Moment hierarchy for the spin-1/2 XYZ model on the square-kagome lattice with centred octagons, J = (1, 1, 1, 1), η = 0.5, Δ = 0.4

Spins 1/2 with Pauli matrices X, Y, Z sit on the infinite square-kagome lattice with centred octagons. Its 2D cell has seven sites (A, B1, B2, C1 to C4), and C2(0,1) is C2 shifted by (0,1) cells. Each cell's 20 bonds form four symmetry classes:
class 1, J₁ = 1: B1–C1, B1–C2, B1–C3, B1–C4, B2–C1, B2–C2(0,1), B2–C3(1,0), B2–C4(1,1) (making a connected net)
class 2, J₂ = 1: C1–C2(0,1), C1–C3, C2–C4, C3–C4(0,1) (making squares)
class 3, J₃ = 1: A–B1, A–B1(1,0), A–B2, A–B2(0,−1) (spokes, making a connected net)
class 4, J₄ = 1: A–C1, A–C2, A–C3(1,0), A–C4(1,0) (spokes, making four-arm stars)
H = Σ J (XᵢXⱼ + η YᵢYⱼ + Δ ZᵢZⱼ) counts each bond once, with η = 0.5 and Δ = 0.4. Bound the ground-state energy per site, e.

Bounds and proved ranges are rounded outwards (lower ends down, upper ends up). Gaps and percentages come from the printed numbers.

Let x₁, x₂, x₃, x₄ be the means of ⟨XX⟩ over each class, y₁, y₂, y₃, y₄ those of ⟨YY⟩ over each class and z₁, z₂, z₃, z₄ those of ⟨ZZ⟩ over each class. Then e = (8/7)x₁ + (4/7)x₂ + (4/7)x₃ + (4/7)x₄ + (4/7)y₁ + (2/7)y₂ + (2/7)y₃ + (2/7)y₄ + (16/35)z₁ + (8/35)z₂ + (8/35)z₃ + (8/35)z₄. One bond splits into blocks with ZZ = −1 and 1, with levels −1.9, 1.1, −0.1, 0.9. Term by term, e ≥ −(20/7) × 1.9 > −5.4286.

Any state bounds e from above. These repeat a unit along the given cell vectors, perhaps with commuting or disjoint gates on top, so that interval arithmetic can evaluate them on the infinite lattice.
optimized unit | repeated by | e ≤
14 unentangled spins | (1,1) (1,−1) | −1.2562
14 spins with 40 commuting gates exp(−iθSᶻSᶻ), one a bond, in local axes | (1,1) (1,−1) | −1.4220
one 16-site and one 12-site cluster | (2,−2) (1,1) | −1.3916
one 16-site and one 12-site cluster joined by five 4-site and one 3-site gate | (2,−2) (1,1) | −1.4412

The matrix ⟨P†Q⟩ over any list of operators is positive semidefinite in every state. A ground state averaged over symmetries keeps its energy, so entries can be equated under translations and 8 point operations, and many vanish or coincide by spin symmetries and time reversal. Optimizing over the remaining entries, or moments, is a semidefinite program, whose dual certificate is verified in interval arithmetic. Lists are centred on A, B1 and C1, with 1 included, and reach is the sum of an operator's sites' distances from the centre, in bonds. For example, with A, B1, C1, B2 as sites 0 to 3, the matrix's real part includes
P \ Q | X₀ | X₁ | X₂ | iZ₀Y₂ | iZ₀Y₃
X₀ | 1 | x₃ | x₄ | y₄ | y₃
X₁ | x₃ | 1 | x₁ | 0 | 0
X₂ | x₄ | x₁ | 1 | −z₄ | 0
iZ₀Y₂ | y₄ | 0 | −z₄ | 1 | y₁
iZ₀Y₃ | y₃ | 0 | 0 | y₁ | 1

rung | operators added (how many at each centre) | moments | e ≥ | relative gap to −1.4412 | seconds
1 | X, Y, Z to reach 1 (27+21+18); H's own bond strings to reach 1 (24+18+15) | 42 | −1.9155 | 33% | <0.1
2 | X, Y, Z to reach 2 (63+63+54); H's own bond strings to reach 3 (108+90+78) | 1062 | −1.8368 | 27% | 1
3 | other Pauli strings on bonds to reach 2 (96+72+54) | 1296 | −1.7069 | 18% | 2
4 | X, Y, Z to reach 8 (747+753+729); other Pauli strings on bonds to reach 4 (264+264+228) | 4377 | −1.6578 | 15% | 75

Starting from rung 3's −1.7069, each group of operators is either dropped or extended by one shell, and the extensions' gains were used to choose rung 4:
operators | e ≥ if dropped | next reach (how many) | moments | e ≥ if extended
X, Y, Z | −1.8357 | 3 (135+111+111) | 1425 | −1.6828
H's own bond strings | −1.7626 | 4 (132+132+114) | 1788 | −1.7069
other Pauli strings on bonds | −1.8368 | 3 (216+180+156) | 2301 | −1.6853
Dropping other Pauli strings on bonds costs most, 0.1299 or 49% of that rung's gap. Of the extensions that were run, that of X, Y, Z gains most, 0.0241 or 9.1% of that rung's gap.

Rung 4 raises the −5.4286 found by hand to −1.6578, with a separate certificate that isn't printed. So −1.6578 ≤ e ≤ −1.4412, which is 0.1850 to 0.4016 below the unentangled state's −1.2562. Diagonalizing 14 sites with periods (1,1) (1,−1) gives an uncertified −1.5156. Minimizing and maximizing a mean under rung 3 and e ≤ −1.4412 bounds it too.
symmetry-averaged mean | rung 4, uncertified | best trial state | proved range
x₁ | −0.166 | −0.071 | −0.602 to 0.140
x₂ | −0.666 | −0.791 | −0.993 to 0.206
x₃ | −0.419 | −0.130 | not run
x₄ | −0.414 | −0.671 | not run
y₁ | −0.196 | −0.207 | not run
y₂ | −0.385 | −0.160 | not run
y₃ | −0.269 | −0.372 | not run
y₄ | −0.168 | −0.035 | not run
z₁ | −0.188 | −0.153 | not run
z₂ | −0.376 | −0.185 | not run
z₃ | −0.248 | −0.171 | not run
z₄ | −0.158 | −0.084 | −0.718 to 0.451
XX on A–C3 (2 steps) | 0.466 | not run | −0.284 to 0.941
XX on A–A(1,0) (2 steps) | −0.116 | not run | no restriction
XX on A–C3(0,−1) (3 steps) | −0.357 | not run | −0.966 to 0.861
XX on A–B1(0,1) (3 steps) | −0.286 | not run | not run
XX on A–A(1,1) (4 steps) | 0.484 | not run | not run

At other values of Δ, rung 3 and a state with commuting gates, its repeating unit and angles chosen afresh for each row, give these bounds, beside some of the rung's uncertified means:
Δ | e ≥ | e ≤ | relative gap | z₁ | z₂ | z₃ | z₄ | XX on A–C3
−0.2 | −1.3241 | −1.2646 | 4.7% | −0.03 | −0.35 | −0.32 | −0.10 | 0.53
0 | −1.4362 | −1.2975 | 11% | −0.13 | −0.39 | −0.29 | −0.14 | 0.50
0.2 | −1.5674 | −1.3524 | 16% | −0.18 | −0.40 | −0.27 | −0.16 | 0.49
0.6 | −1.8569 | −1.5188 | 22% | −0.22 | −0.43 | −0.29 | −0.21 | 0.47
0.8 | −2.0200 | −1.6414 | 23% | −0.23 | −0.46 | −0.32 | −0.25 | 0.44
1.2 | −2.3866 | −1.9543 | 22% | −0.21 | −0.56 | −0.40 | −0.33 | 0.34